Handy–Bessis bounds for the potential −3/r + 6r + r² (four dimensions, ℓ = 0)

A particle in four dimensions has H = ½p² + V(r), with V = −3/r + 6r + r² and ħ = m = 1. Its angular momentum is ℓ = 0. Bound the lowest level of this sector, E₀.

Bounds, including derived ones, are rounded outwards (lower ones down, upper ones up). Widths come from the printed numbers.

The reduced radial function u obeys −0.5u″ + Uu = Eu, with U = 0.375r⁻² − 3r⁻¹ + 6r + r², and vanishes at the origin like r^(3/2). The lowest state has no node, so μₜ = ∫rᵗ Gu dr, with G = r^(3/2), are the moments of a positive measure. For a test function Gh, (H − E)Gh = GR with
  R = −0.5h″ − 1.5r⁻¹h′ + (r² + 6r − 3r⁻¹ − E)h.
At E = E₀, ∫GRu dr = 0. Taking h = rᵗ gives
  μₜ₊₂ + 6μₜ₊₁ − Eμₜ − 3μₜ₋₁ − 0.5t(t + 2)μₜ₋₂ = 0
With μ₀ = 1, in terms of E, μ₁ and μ₋₁,
  μ₂ = E − 6μ₁ + 3μ₋₁
  μ₃ = 3 − 6E + 36μ₁ + Eμ₁ − 16.5μ₋₁
  μ₄ = −14 + 36E + E² − 213μ₁ − 12Eμ₁ + 99μ₋₁ + 3Eμ₋₁
  μ₅ = 84 − 210E − 12E² + 1267.5μ₁ + 108Eμ₁ + E²μ₁ − 585μ₋₁ − 34.5Eμ₋₁

Their Hankel matrix must be positive, also when weighted by r⁻¹. For instance,
  μ₂ − μ₁² = E − 6μ₁ + 3μ₋₁ − μ₁² ≥ 0
  μ₁μ₃ − μ₂² = −E² + 3μ₁ + 6Eμ₁ − 6Eμ₋₁ + Eμ₁² + 19.5μ₁μ₋₁ − 9μ₋₁² ≥ 0
Where that fails, some h has R > 0, which the integral above forbids at E₀. At E = 2.4,
  h = r⁴ − 6r³ + 14r² − 15.04r + 6.36
  h′ = 4r³ − 18r² + 28r − 15.04
  h″ = 12r² − 36r + 28
  R = r⁶ − 24.4r⁴ + 80.36r³ − 111.48r² + 77.256r − 26.144 + 3.48r⁻¹
R is positive for r > 0, with minimum 0.059 at r ≈ 0.912. As h > 0 too, the local energy E + R/h exceeds E, and E₀ > 2.4 (Barta).
At E = 5,
  h = r⁴ + 100r³ − 500r² + 830r − 452
  h′ = 4r³ + 300r² − 1000r + 830
  h″ = 12r² + 600r − 1000
  R = r⁶ + 106r⁵ + 95r⁴ − 2673r³ + 6716r² − 6112r + 1770 + 111r⁻¹
R is positive for r > 0, with minimum 9.1 at r ≈ 0.916. Here h changes sign at r ≈ 1.22. Kept only where h < 0, so that hR < 0, the test function is a trial state of energy below E, so E₀ < 5.
The table has the best bounds found as more moments are used, each with an exactly checked h. Diagonalization guides the search for E. The interval's width is relative to the first excitation energy in this sector, E₁ − E₀ ≈ 6.76.

moments up to | matrix size | E₀ | width | seconds
r² | 2 | none | — | 0.01
r⁴ | 3 | ≥ −4.6 | — | 0.03
r⁶ | 4 | [2.53, 4.3] | 0.26 | 0.03
r⁸ | 5 | [2.56, 2.99] | 0.064 | 0.04
r¹⁰ | 6 | [2.728, 2.771] | 0.0064 | 0.05
r¹² | 7 | [2.7610, 2.771] | 0.0015 | 0.05
r¹⁴ | 8 | [2.76470, 2.7655] | 1.2×10⁻⁴ | 0.06
r¹⁶ | 9 | [2.76470, 2.76488] | 2.7×10⁻⁵ | 0.06
r²⁰ | 11 | [2.7648187, 2.7648214] | 4.0×10⁻⁷ | 0.09
r²⁴ | 13 | [2.76481933, 2.76481937] | 5.9×10⁻⁹ | 0.2

With moments up to r⁸: without the matrix weighted by r⁻¹, only E₀ ≥ −7.7 is found. Any positive factor may multiply both the measure and the test function, which changes the recursion. With moments up to r⁸, and factors scaled to the diagonalized state's size:

factor | E₀ | width
exp(−1.4r) | [2.730, 2.797] | 0.0099
exp(−4r) | [2.756, 2.7675] | 0.0017
exp(−10r) | [−0.9, 3.4] | 0.64
exp(−r²) | ≤ 5.2 | —
exp(−3r²) | ≤ 2.779 | —
exp(−6r²) | ≤ 3.27 | —

With the factor exp(−4r),
  R = −0.5h″ + (4 − 1.5r⁻¹)h′ + (r² + 6r − 8 + 3r⁻¹ − E)h
  μₜ₊₂ + 6μₜ₊₁ − [8 + E]μₜ + (4t + 3)μₜ₋₁ − 0.5t(t + 2)μₜ₋₂ = 0
At E = 2.7,
  h = r⁴ − 4r³ + 2.6r² + 3r + 1.69
  h′ = 4r³ − 12r² + 5.2r + 3
  h″ = 12r² − 24r + 5.2
  R = r⁶ + 2r⁵ − 32.1r⁴ + 80.4r³ − 80.13r² + 36.64r − 7.483 + 0.57r⁻¹
R is positive for r > 0, with minimum 0.0094 at r ≈ 0.626. Also h > 0, so E₀ > 2.7.
At E = 2.86,
  h = r⁴ + 200r³ − 120r² − 270r − 130
  h′ = 4r³ + 600r² − 240r − 270
  h″ = 12r² + 1200r − 240
  R = r⁶ + 206r⁵ + 1069.14r⁴ − 3143r³ + 2541.2r² − 667.8r + 1.8 + 15r⁻¹
R is positive for r > 0, with minimum 4.1 at r ≈ 0.322. Here h changes sign at r ≈ 1.65, so E₀ < 2.86.

moments up to | E₀ with this factor | width | seconds
r² | ≥ 0.9 | — | 0.02
r⁴ | [2.2, 3.5] | 0.19 | 0.03
r⁶ | [2.720, 2.84] | 0.018 | 0.04
r⁸ | [2.756, 2.7675] | 0.0017 | 0.04
r¹⁰ | [2.76470, 2.7658] | 1.6×10⁻⁴ | 0.05
r¹² | [2.76473, 2.764827] | 1.4×10⁻⁵ | 0.06
r¹⁴ | [2.7648183, 2.764826] | 1.1×10⁻⁶ | 0.05
r¹⁶ | [2.76481895, 2.76481951] | 8.3×10⁻⁸ | 0.06

Together, these bounds put E₀ in [2.76481933, 2.76481937].

Perturbation theory about the Coulomb potential −6/r, whose lowest state is r^(3/2) exp(−4r), multiplies that state by 1 + h₁ + h₂ + …, with
  h₁ = (384r − 159r² − 16r³)/192
  h₂ = (9908415r² − 9177840r³ + 1202160r⁴ + 416256r⁵ + 20480r⁶)/5898240
Its partial sums, of the terms as rounded, compare with the best bounds on E₀ as follows.

order | energy term | sum | (sum − nearer bound)/(E₁ − E₀)
0 and 1 | 3.3125 | 3.312500 | 0.081
2 | ≈ −0.719574 | 2.592926 | −0.025
3 | ≈ 0.206866 | 2.799792 | 0.0052
4 | ≈ −0.034663 | 2.765129 | 4.6×10⁻⁵
5 | ≈ −0.002594 | 2.762535 | −3.4×10⁻⁴
6 | ≈ 0.000025 | 2.762560 | −3.3×10⁻⁴

Let E* be the lowest level for ℓ = 1. With test functions r^(5/2) exp(−4r) h,
  R = −0.5h″ + (4 − 2.5r⁻¹)h′ + (r² + 6r − 8 + 7r⁻¹ − E)h
  μₜ₊₂ + 6μₜ₊₁ − [8 + E]μₜ + (4t + 7)μₜ₋₁ − 0.5t(t + 4)μₜ₋₂ = 0
  μ₂ = 8 + E − 6μ₁ − 7μ₋₁
  μ₃ = −59 − 6E + 44μ₁ + Eμ₁ + 44.5μ₋₁
  μ₄ = 424 + 52E + E² − 327μ₁ − 12Eμ₁ − 323μ₋₁ − 7Eμ₋₁
At E = 7.5,
  h = r⁴ − 5r³ + 6.3r² + 0.3r + 1.06
  h′ = 4r³ − 15r² + 12.6r + 0.3
  h″ = 12r² − 30r + 12.6
  R = r⁶ + r⁵ − 39.2r⁴ + 138.6r³ − 205.79r² + 148.71r − 50.93 + 6.67r⁻¹
R is positive for r > 0, with minimum 0.052 at r ≈ 0.963. Also h > 0, so E* > 7.5.
At E = 7.8,
  h = r⁴ + 30r³ − 43r² − 30r − 8
  h′ = 4r³ + 90r² − 86r − 30
  h″ = 12r² + 180r − 86
  R = r⁶ + 36r⁵ + 121.2r⁴ − 739r³ + 1045.4r² − 534r + 54.4 + 19r⁻¹
R is positive for r > 0, with minimum 0.93 at r ≈ 0.607. Here h changes sign at r ≈ 1.91, so E* < 7.8.
Moments up to r¹⁶ put E* in [7.6219731, 7.6219765], and E* − E₀ in [4.85715373, 4.85715717].